Lehmann's bounds on two ¹Σ⁺ levels of LiHeH₂⁵⁺ (line, R = 2.5 bohr)

Two electrons move in the continuum around fixed nuclei: Li, He, H(1) and H(2) lie on a line in that order, with spacing R, where R = 2.5. In atomic units Ĥ = h₁ + h₂ + 1/r₁₂, with h = −∇²/2 − 3/r_Li − 2/r_He − 1/r_H(1) − 1/r_H(2). Energies omit the nuclear repulsion, 1/2.5 + 2/2.5 + 6/2.5 + 2/5 + 3/5 + 3/7.5 = 5. The point group is C∞v, of whose rotations about the z axis only multiples of 45° are used to sort the states. In the sector ¹Σ⁺ (totally symmetric), the levels are E₀ ≤ E₁ ≤ …, with each multiplet counted once. Enclose the lowest few together.

Energy bounds are rounded outwards (lower ones and ρ down, upper ones up), and certified gaps are rounded up. The height above E₀ and its percentage come from the printed bounds.

The states of h below −1.02 are counted by the eigenvalues above 1 of its Birman–Schwinger kernel. Expanding that in 2024 Sturmians, with a bound on the rest, shows that eigenvalue number 30 is at most 0.985, so there are only 29: 11×σ + 6×π + 2×δ + φ. Gaussian orbitals |i⟩ approximate those, and 5×σ + 2×π more allow for correlation. Bounds on their residuals prove h ≥ Σ eᵢ|i⟩⟨i| − 1.02(1 − P), where P projects on all 38. These are the main ones used below, with their radius about the centre of charge, their mean inverse distance from each kind of centre (which shows where they sit) and their e:

orbital | √⟨r²⟩ | ⟨1/r_Li⟩ | ⟨1/r_He⟩ | ⟨1/r_H(1)⟩ | ⟨1/r_H(2)⟩ | e
1σ | 2.54 | 3.00 | 0.40 | 0.20 | 0.13 | −5.645
2σ | 0.883 | 0.43 | 1.98 | 0.39 | 0.20 | −3.811
3σ | 2.04 | 0.67 | 0.67 | 0.46 | 0.20 | −2.444
4σ | 2.6 | 0.36 | 0.58 | 0.89 | 0.33 | −2.224
5σ | 3.6 | 0.78 | 0.31 | 0.19 | 0.13 | −1.998
6σ | 3.8 | 0.25 | 0.44 | 0.46 | 0.63 | −1.754

Without repulsion a configuration has its bare energy, the sum of its e. A state with an electron outside P is only known to lie above −5.645 − 1.02 = −6.665, a ceiling on every bound from these orbitals. Bazley's projection restores part of the repulsion: by Cauchy–Schwarz, 1/r₁₂ is at least the operator that is (Q r₁₂ Q)⁻¹ on a set Q of configurations and 0 elsewhere, so that replacement lowers every level.

Alone in Q, a configuration is lifted by 1/⟨r₁₂⟩, which is less than its true ⟨1/r₁₂⟩, while the others stay at their bare energies. The lowest few are:

sector | configuration | bare | ⟨r₁₂⟩ | bare + 1/⟨r₁₂⟩ | ⟨1/r₁₂⟩
¹Σ⁺ | (1σ)² | −5.645 − 5.645 = −11.290 | 0.7314 | −9.92 | 1.87
¹Σ⁺ | 1σ 2σ | −5.645 − 3.811 = −9.456 | 2.536 | −9.06 | 0.431
¹Σ⁺ | 1σ 3σ | −5.645 − 2.444 = −8.089 | 2.423 | −7.68 | 0.666
¹Σ⁺ | 1σ 4σ | −5.645 − 2.224 = −7.869 | 4.164 | −7.63 | 0.357
¹Σ⁺ | 1σ 5σ | −5.645 − 1.998 = −7.643 | 1.873 | −7.11 | 0.761
¹Σ⁺ | (2σ)² | −3.811 − 3.811 = −7.622 | 1.106 | −6.72 | 1.24
¹Σ⁺ | 1σ 6σ | −5.645 − 1.754 = −7.399 | 5.315 | −7.21 | 0.245

That projection supplies a ρ ≤ Eₙ. Take the lowest n Ritz functions ψ of K correlated Gaussians, with upper bounds λ and residuals r = (Ĥ − λ)ψ. If their matrix of (Ĥ − x)(Ĥ − ρ) has k negative eigenvalues, then at least k levels lie between x and ρ, so Eₙ₋ₖ > x. That is Lehmann's bound. Even with half its kinetic energy, h is certified to stay above −12.8. So with T the electrons' kinetic energy and any s > 0, Ĥ + c ≥ (T + s)/2 for c = 25.6 + s/2. Dividing the product by Ĥ + c gives a weighted bound, in which (ρ + c)μ takes the place of ‖r‖² when x is near λ, for a certified μ ≥ 2⟨r|(T + s)⁻¹|r⟩. For comparison, "one by one" estimates the gap from applying that to single functions from the top down, each taking as its ρ the better of the result for the level above and Bazley's bound on it.

¹Σ⁺ has 16·17/2 (σ⊗σ) + 8·9/2 (π⊗π) + 2·3/2 (δ⊗δ) + 1·2/2 (φ⊗φ) = 176 configurations. With Q made from the lowest orbitals:

orbitals | size of Q | E₀ ≥ | E₁ ≥ | E₂ ≥
1 | 1 | −9.923 | −9.456 | −8.089
2 | 3 | −9.921 | −9.058 | −8.089
3 | 6 | −9.909 | −9.048 | −7.869
5 | 7 | −9.907 | −9.048 | −7.869
7 | 16 | −9.880 | −9.045 | −7.730
11 | 31 | −9.873 | −9.043 | −7.727
18 | 47 | −9.871 | −9.042 | −7.726
29 | 91 | −9.860 | −9.041 | −7.725
33 | 123 | −9.851 | −9.038 | −7.725
38 | 176 | −9.727 | −9.034 | −7.722

Take n = 2, ρ = −7.722, s = 10 and c = 30.6. In brackets is each Ritz value's gap to its weighted lower bound, with both rounded outwards:

K | λ₀ | λ₁ | seconds
8 | −9.491 (1.716) | −8.943 (2.103) | 0.4
16 | −9.562 (0.213) | −8.998 (0.691) | 0.8
32 | −9.568 (0.033) | −9.016 (0.087) | 1.9
64 | −9.5691 (0.0045) | −9.0191 (0.0081) | 4.9
128 | −9.56932 (0.00028) | −9.01936 (0.00068) | 17
256 | −9.569334 (0.000037) | −9.019383 (0.000072) | 61

At K = 256, the certified gaps compare with the estimates from the matrix's diagonal alone:

level | ‖r‖²/(ρ − λ) | unweighted gap | μ(ρ + c)/(ρ − λ) | weighted gap | one by one
E₀ | 0.426/1.847334 ≈ 0.23 | 0.24 | 2.90×10⁻⁶·22.878/1.847334 ≈ 3.6×10⁻⁵ | 0.000037 | 0.00011
E₁ | 0.350/1.297383 ≈ 0.27 | 0.27 | 4.04×10⁻⁶·22.878/1.297383 ≈ 7.1×10⁻⁵ | 0.000072 | 7.1×10⁻⁵

level | leading configurations (uncertified) | best enclosure | height above E₀
E₀ | (1σ)² 95% | [−9.569371, −9.569334] | —
E₁ | 1σ 2σ 97% | [−9.019455, −9.019383] | [0.549879, 0.549988] (±0.0099%)